Weighted Anderson clusters for the spin-1 Heisenberg bond-alternating chain with biquadratic exchange

Each cell n ∈ ℤ has spins aₙ and bₙ of length 1 (ħ = 1), and

H = Σₙ [aₙ·bₙ + 0.25 bₙ·aₙ₊₁ − 0.25 (aₙ·bₙ)² − 0.0625 (bₙ·aₙ₊₁)²].

Bound the ground-state energy per cell, e, by sharing each coupling among its copies in a finite cluster, equally and then optimally.

Gaps come from the printed, rounded bounds.

If the translates of K add up to H, then e is at least K's lowest level. All bounds are verified and rounded outwards. On the consecutive sites a₁, b₁, a₂, equal shares give

K = a₁·b₁ + (1/4) b₁·a₂ − (1/4) (a₁·b₁)² − (1/16) (b₁·a₂)².

For total spin 1, with a₁ + b₁ of length 0, 1 or 2, the matrix is [[−37/12, 3√3/16, −√5/48], [3√3/16, −3/2, √15/16], [−√5/48, √15/16, 5/24]]. The sectors of K begin at −1.5625 for total spin 0 (1 multiplet), −3.150 for 1 (3), −(5 + 4√13)/16 ≈ −1.214 for 2 (2) and 0.9375 for 3 (1). So e ≥ −3.150.

On the consecutive sites a₁, b₁, a₂, b₂, a₃ (written a₁…a₃), equal shares give

K = (1/2) (a₁·b₁ + a₂·b₂) + (1/8) (b₁·a₂ + b₂·a₃) − (1/8) [(a₁·b₁)² + (a₂·b₂)²] − (1/32) [(b₁·a₂)² + (b₂·a₃)²].

The lowest sectors of K begin at −2.422 for total spin 0 (6 multiplets), −3.1335 for 1 (15), −2.301 for 2 (15) and −1.342 for 3 (10). So e ≥ −3.134.

The lowest multiplet has ⟨a₁·b₁⟩ = −1.989 and ⟨a₂·b₂⟩ = −1.948; ⟨b₁·a₂⟩ = −0.24 and ⟨b₂·a₃⟩ = −0.48; ⟨(a₁·b₁)²⟩ = 3.97 and ⟨(a₂·b₂)²⟩ = 3.85; ⟨(b₁·a₂)²⟩ = 1.48 and ⟨(b₂·a₃)²⟩ = 1.65. To first order, moving part of a positive coupling to a copy with a higher mean, or of a negative coupling to a copy with a lower mean, raises the level. Optimizing and rounding gives

K = a₂·b₂ + 0.15 b₁·a₂ + 0.1 b₂·a₃ − 0.05 (a₁·b₁)² − 0.2 (a₂·b₂)² − 0.03125 (b₁·a₂)² − 0.03125 (b₂·a₃)².

The lowest sectors of K begin at −2.988 for total spin 0, −3.1203 for 1, −2.987 for 2 and −2.951 for 3. So e ≥ −3.1203. This cluster's −3.1197 in the table below uses the shares before rounding.

Matrix-product states of bond dimension χ give e ≤ −2.607 (χ = 2), −3.11483 (χ = 4), −3.11545 (χ = 8) and −3.11563 (χ = 16 to 48). For 9 of the 14 clusters tried, picked by their results, the table has the lower bound with equal shares, that level's total spin, and the bound with optimized shares. A gap is the distance to −3.11563 as a fraction of that bound's depth below the infinite-temperature energy of −5/12.

cluster | spins | states | equal shares | total spin | gap | optimized | gap | time
a₁b₁a₂ | 3 | 27 | −3.150 | 1 | 1.3% | −3.150 | 1.3% | 0.01 s
a₁…b₂ | 4 | 81 | −3.150 | 0 | 1.3% | −3.150 | 1.3% | 0.01 s
a₁…a₃ | 5 | 243 | −3.134 | 1 | 0.68% | −3.1197 | 0.15% | 0.06 s
b₁…a₄ | 6 | 729 | −3.1243 | 0 | 0.32% | −3.1197 | 0.15% | 0.1 s
a₁…a₄ | 7 | 2187 | −3.128 | 1 | 0.46% | −3.11622 | 0.022% | 0.2 s
a₁…b₄ | 8 | 6561 | −3.128 | 0 | 0.46% | −3.11622 | 0.022% | 0.7 s
b₁…a₅ | 8 | 6561 | −3.1209 | 0 | 0.20% | −3.11622 | 0.022% | 1 s
a₁…a₅ | 9 | 19683 | −3.1246 | 1 | 0.33% | −3.11576 | 0.0048% | 3 s
b₁…b₅ | 9 | 19683 | −3.1246 | 1 | 0.33% | −3.11576 | 0.0048% | 5 s

So −3.11576 ≤ e ≤ −3.11563. The lower bound comes from the row a₁…a₅, by a separate certificate that is not printed. Optimized, a₁…a₃ already beats the −3.1209 of eight spins with equal shares. On a₁…a₄ optimizing gains 0.01178. With the rest kept equal, reweighting aₙ·bₙ alone recovers 63% of the unrounded gain; bₙ·aₙ₊₁ alone, 43%; (aₙ·bₙ)² alone, 67%; (bₙ·aₙ₊₁)² alone, 31% (separate gains need not add up).

On b₁…b₅, the rounded shares below, listed from left to right, prove e ≥ −3.11638. This cluster's −3.11576 in the table above uses the shares before rounding. At the optimum, some state of the lowest level gives all copies of a term one mean. The means are uncertified.

term | copies' means at equal shares | new shares | common mean at the optimum | trial state
aₙ·bₙ | −1.95, −1.98, −1.98, −1.99 | 0.28, 0.44, 0.28, 0 | −1.980 | −1.980
bₙ·aₙ₊₁ | −0.49, −0.24, −0.23, −0.23 | 0.03, 0.09, 0.1, 0.03 | −0.234 | −0.232
(aₙ·bₙ)² | 3.85, 3.94, 3.94, 3.97 | −0.07, −0.11, −0.07, 0 | 3.941 | 3.942
(bₙ·aₙ₊₁)² | 1.65, 1.48, 1.47, 1.47 | −0.01, −0.02125, −0.02125, −0.01 | 1.472 | 1.470

Periodic rings have the uncertified energies per cell −3.1196 for 3 cells (below [−3.11576, −3.11563]), −3.1162 for 4 (below) and −3.115727 for 5 (inside).

With coupling J on (bₙ·aₙ₊₁)², the cluster a₁…a₃ has these rounded best shares. The upper bounds use χ ≤ 16.

J | equal-share bound | shares of aₙ·bₙ | bₙ·aₙ₊₁ | (aₙ·bₙ)² | (bₙ·aₙ₊₁)² | e ≥ | e ≤
−0.03125 | −3.086 | 0, 1 | 0.15, 0.1 | −0.05, −0.2 | −1/64, −1/64 | −3.0738 | −3.0699
−0.09375 | −3.183 | 0, 1 | 0.15, 0.1 | −0.05, −0.2 | −3/64, −3/64 | −3.1675 | −3.1618
−0.125 | −3.233 | 0, 1 | 0.1, 0.15 | −0.1, −0.15 | −0.1, −0.025 | −3.2160 | −3.2085
−0.1875 | −3.337 | 0.05, 0.95 | 0.15, 0.1 | −0.1, −0.15 | −0.1, −0.0875 | −3.3131 | −3.3036